Hydrogen in a lens-shaped cavity

Hard paraboloids keep an electron to r + z < 2 and r − z < 3, with H = −½∇² − 1/r, in atomic units. Enclose E, the lowest level with L_z = 0, in the 3D continuum.

Bounds are rounded outwards (lower ones down, upper ones up), as are the least and greatest ratios before they are added. Gaps come from the printed numbers.

The cavity runs from z = −1.5 to 1, so the free atom gives E ≥ −0.5. The ball of radius 1 about the nucleus fits inside, so a local-energy bound in it gives E ≤ 2.374. The ball of radius 2.5 contains the cavity, so a local-energy bound in it gives E ≥ −0.3350.

With ξ = r + z, η = r − z and ψ = f(ξ)g(η), r(H − ε)ψ/ψ = α(ξ) + β(η) − 1, where
  αf = −ξf″ − f′ − ½εξf,
  βg = −ηg″ − g′ − ½εηg.
For positive f and g that vanish at the wall, min α + min β ≥ 1 proves E ≥ ε, and max α + max β ≤ 1 proves E ≤ ε, since (H − ε)ψ/ψ then has one sign (Barta). Put ξ = 2t in f and η = 3t in g, with derivatives in t from now on. When a quotient's numerator and denominator are expanded in t^j(1 − t)^(n − j), it is a weighted mean of the ratios of their coefficients.

At ε = 0.35:
  αf = −½t f″ − 0.5f′ − 0.35t f, and a finite α needs f″(1) = −f′(1),
  f = (1 − t)(59 − 17t − 3t² + t³) = 59 − 76t + 14t² + 4t³ − t⁴,
  α = (38 − 10.65t − 2.05t² + 1.05t³ − 0.35t⁴)/(59 − 17t − 3t² + t³),
  with ratios 38/59 ≈ 0.6441, 141.35/219 ≈ 0.6454, 194/300 ≈ 0.6467, 117/180 ≈ 0.6500, 26/40 ≈ 0.6500.
  12βg = −4t g″ − 4g′ − 6.3t g, and a finite β needs g″(1) = −g′(1),
  g = (1 − t)(24 − 2t − 5t² + t³) = 24 − 26t − 3t² + 6t³ − t⁴,
  β = (104 + 0.8t − 51.4t² + 31.5t³ − 6.3t⁴)/[12(24 − 2t − 5t² + t³)],
  with ratios 104/288 ≈ 0.3611, 416.8/1128 ≈ 0.3695, 575/1596 ≈ 0.3603, 347.1/972 ≈ 0.3571, 78.6/216 ≈ 0.3639.
Since 0.644 + 0.357 > 1, E ≥ 0.35.

At ε = 0.38:
  αf = −½t f″ − 0.5f′ − 0.38t f,
  f = (1 − t)(223 − 62t − 13t² + 4t³) = 223 − 285t + 49t² + 17t³ − 4t⁴,
  α = (142.5 − 40.24t − 8.44t² + 4.94t³ − 1.52t⁴)/(223 − 62t − 13t² + 4t³),
  with ratios 142.5/223 ≈ 0.63901, 529.76/830 ≈ 0.63827, 725.84/1139 ≈ 0.63726, 437.34/684 ≈ 0.63939, 97.24/152 ≈ 0.63974.
  3βg = −t g″ − g′ − 1.71t g,
  g = (1 − t)(50 − 3t − 11t² + 2t³) = 50 − 53t − 8t² + 13t³ − 2t⁴,
  β = (53 − 0.5t − 26.87t² + 18.81t³ − 3.42t⁴)/[3(50 − 3t − 11t² + 2t³)],
  with ratios 53/150 ≈ 0.35333, 211.5/591 ≈ 0.35787, 289.63/840 ≈ 0.34480, 175.57/513 ≈ 0.34224, 41.02/114 ≈ 0.35982.
Since 0.6398 + 0.3599 < 1, E ≤ 0.38.

Polynomials fitted to flatten α and β do better, and are checked exactly. Numerical solutions guide the fits and each ε. The ranges are taken at ε ≈ E, and gaps are relative to the rise 0.865 above the free level. Degree 2 gave no enclosure.
degree | range of α | range of β | lower | upper | relative gap | seconds
3 | 0.039 | 0.061 | 0.28 | 0.51 | 0.27 | 0.2
4 | 4.6e-4 | 0.0049 | 0.359 | 0.370 | 0.013 | 0.1
6 | 1.7e-6 | 1.6e-5 | 0.364757 | 0.364790 | 3.8e-5 | 0.1
8 | 2.2e-9 | 3.2e-8 | 0.364772133 | 0.364772195 | 7.2e-8 | 0.1
α and β approach the separation constants 0.6420 and 0.3580 (uncertified).

Varying the limit on r + z:
limit on r + z | lower | upper
1.4 | 0.99086 | 0.99087
1.8 | 0.52261 | 0.52262
2 | 0.36477 | 0.36478
2.8 | −0.00271 | −0.00270